Traces of powers of H for a compass model in a field on a triangle

Each site has a spin ½ with Pauli matrices X, Y, Z, and a string is a product of these. From symmetries and four moments of the spectrum, bound the lowest eigenvalue E₀ of
  (a) H = −X₁X₂ − Y₁Y₃ − Z₂Z₃ − Z₁ − Z₂ − Z₃
  (b) H = 2X₁X₂ + 2Z₁Z₃ + 2Y₂Y₃ − Z₁ − Z₂ − Z₃
  (c) H = −Y₁Y₂ − Z₁Z₃ − X₂X₃ − 2X₁ − 2X₂ − 2X₃

Bounds are rounded outwards (lower ones down, upper ones up). Percentages come from the rounded numbers as printed.

(a) Let τ be the trace divided by 8, which picks out the constant term. Then τ(H) = 0 and τ(H²) = 1 + 1 + 1 + 1 + 1 + 1 = 6. The commuting pairs give
  2(−X₁X₂)(−Z₃) = 2X₁X₂Z₃
  2(−Y₁Y₃)(−Z₂) = 2Y₁Z₂Y₃
  2(−Z₂Z₃)(−Z₁) = 2Z₁Z₂Z₃
  2(−Z₂Z₃)(−Z₂) = 2Z₃
  2(−Z₂Z₃)(−Z₃) = 2Z₂
  2(−Z₁)(−Z₂) = 2Z₁Z₂
  2(−Z₁)(−Z₃) = 2Z₁Z₃
  2(−Z₂)(−Z₃) = 2Z₂Z₃
so H² = 6 + 2X₁X₂Z₃ + 2Y₁Z₂Y₃ + 2Z₁Z₂Z₃ + 2Z₃ + 2Z₂ + 2Z₁Z₂ + 2Z₁Z₃ + 2Z₂Z₃. Pairing equal strings, τ(H³) = −2 − 2 − 2 = −6 and τ(H⁴) = 6² + 2² + 2² + 2² + 2² + 2² + 2² + 2² + 2² = 68.

By Samuelson's inequality, a value taken by a fraction w of a list is within √(variance·(1/w − 1)) of its mean. With w = 1/8, E₀ ≥ −√(6·7) = −√42 ≥ −6.4808.

The same inequality holds for the spectrum of (H − 1/2)². For (H − a)², the mean is τ(H²) + a² and the variance is τ(H⁴) − τ(H²)² − 4aτ(H³) + 4a²τ(H²). Here the mean is 6 + 1/4 = 25/4 and the variance is 68 − 36 + 12 + 6 = 50. So (E₀ − 1/2)² ≤ 25/4 + √(50·7) = 25/4 + 5√14, and E₀ ≥ −4.4959.

The best mixed state proportional to (H − b)² has as its energy the lower root of τ(H²)x² − τ(H³)x − τ(H²)². From 6x² + 6x − 36 = 0, E₀ ≤ −3. To do better, take the state (unnormalized, with Z = 1 on ↑):
  6|↑↑↑⟩ − |↓↑↓⟩ + |↓↓↑⟩ on sites 1, 2 and 3, with ⟨Z₁⟩ = ⟨Z₂Z₃⟩ = 17/19, ⟨Z₂⟩ = ⟨Z₃⟩ = 18/19, ⟨X₁X₂⟩ = ⟨Y₁Y₃⟩ = 6/19
This gives ⟨H⟩ = −6/19 − 6/19 − 17/19 − 17/19 − 18/19 − 18/19 = −82/19 ≤ −4.3157.

Hence −4.4959 ≤ E₀ ≤ −4.3157, a gap of 4.2% of the trial energy's depth below the spectrum's mean (at 0). Numerically (uncertified) E₀ ≈ −4.3166, so the lower bound has over 99% of the slack.

(b) Here τ(H²) = 4 + 4 + 4 + 1 + 1 + 1 = 15. The commuting pairs give
  2(2X₁X₂)(−Z₃) = −4X₁X₂Z₃
  2(2Z₁Z₃)(−Z₁) = −4Z₃
  2(2Z₁Z₃)(−Z₂) = −4Z₁Z₂Z₃
  2(2Z₁Z₃)(−Z₃) = −4Z₁
  2(2Y₂Y₃)(−Z₁) = −4Z₁Y₂Y₃
  2(−Z₁)(−Z₂) = 2Z₁Z₂
  2(−Z₁)(−Z₃) = 2Z₁Z₃
  2(−Z₂)(−Z₃) = 2Z₂Z₃
so H² = 15 − 4X₁X₂Z₃ − 4Z₃ − 4Z₁Z₂Z₃ − 4Z₁ − 4Z₁Y₂Y₃ + 2Z₁Z₂ + 2Z₁Z₃ + 2Z₂Z₃. Pairing equal strings, τ(H³) = 2·2 + 4 + 4 = 12 and τ(H⁴) = 15² + 4² + 4² + 4² + 4² + 4² + 2² + 2² + 2² = 317.

With w = 1/8, E₀ ≥ −√(15·7) = −√105 ≥ −10.2470.

The same inequality holds for the spectrum of (H − 1)². Here the mean is 15 + 1 = 16 and the variance is 317 − 225 − 48 + 60 = 104. So (E₀ − 1)² ≤ 16 + √(104·7) = 16 + 2√182, and E₀ ≥ −5.5561.

From 15x² − 12x − 225 = 0, E₀ ≤ −3.4935. To do better, take the state:
  4|↑↑↓⟩ − 3|↑↓↑⟩ + 4|↓↑↑⟩ on sites 1, 2 and 3, with ⟨Z₁⟩ = ⟨Z₃⟩ = 9/41, ⟨Z₂⟩ = 23/41, ⟨X₁X₂⟩ = ⟨Y₂Y₃⟩ = −24/41, ⟨Z₁Z₃⟩ = −23/41
This gives ⟨H⟩ = 2·(−24/41) + 2·(−23/41) + 2·(−24/41) − 9/41 − 23/41 − 9/41 = −183/41 ≤ −4.4634.

Hence −5.5561 ≤ E₀ ≤ −4.4634, a gap of 24% of the trial energy's depth below the spectrum's mean (at 0). Numerically E₀ ≈ −4.4641, so the lower bound has over 99% of the slack.

(c) Here τ(H²) = 1 + 1 + 1 + 4 + 4 + 4 = 15. The commuting pairs give
  2(−Y₁Y₂)(−2X₃) = 4Y₁Y₂X₃
  2(−Z₁Z₃)(−2X₂) = 4Z₁X₂Z₃
  2(−X₂X₃)(−2X₁) = 4X₁X₂X₃
  2(−X₂X₃)(−2X₂) = 4X₃
  2(−X₂X₃)(−2X₃) = 4X₂
  2(−2X₁)(−2X₂) = 8X₁X₂
  2(−2X₁)(−2X₃) = 8X₁X₃
  2(−2X₂)(−2X₃) = 8X₂X₃
so H² = 15 + 4Y₁Y₂X₃ + 4Z₁X₂Z₃ + 4X₁X₂X₃ + 4X₃ + 4X₂ + 8X₁X₂ + 8X₁X₃ + 8X₂X₃. Pairing equal strings, τ(H³) = −8 − 2·4 − 2·4 = −24 and τ(H⁴) = 15² + 4² + 4² + 4² + 4² + 4² + 8² + 8² + 8² = 497.

With w = 1/8, E₀ ≥ −√(15·7) = −√105 ≥ −10.2470.

The same inequality holds for the spectrum of (H − 3/2)². Here the mean is 15 + 9/4 = 69/4 and the variance is 497 − 225 + 144 + 135 = 551. So (E₀ − 3/2)² ≤ 69/4 + √(551·7) = 69/4 + √3857, and E₀ ≥ −7.4082.

From 15x² + 24x − 225 = 0, E₀ ≤ −4.7547. To do better, take the state:
  5|↑↑↑⟩ + 4|↑↑↓⟩ + 6|↑↓↑⟩ + 5|↑↓↓⟩ + 5|↓↑↑⟩ + 6|↓↑↓⟩ + 4|↓↓↑⟩ + 5|↓↓↓⟩ on sites 1, 2 and 3, with ⟨X₁⟩ = ⟨X₂X₃⟩ = 49/51, ⟨X₂⟩ = ⟨X₃⟩ = 50/51, ⟨Y₁Y₂⟩ = ⟨Z₁Z₃⟩ = 10/51
This gives ⟨H⟩ = −10/51 − 10/51 − 49/51 − 2·(49/51) − 2·(50/51) − 2·(50/51) = −367/51 ≤ −7.1960.

Hence −7.4082 ≤ E₀ ≤ −7.1960, a gap of 2.9% of the trial energy's depth below the spectrum's mean (at 0). Numerically E₀ ≈ −7.1962, so the lower bound has over 99% of the slack.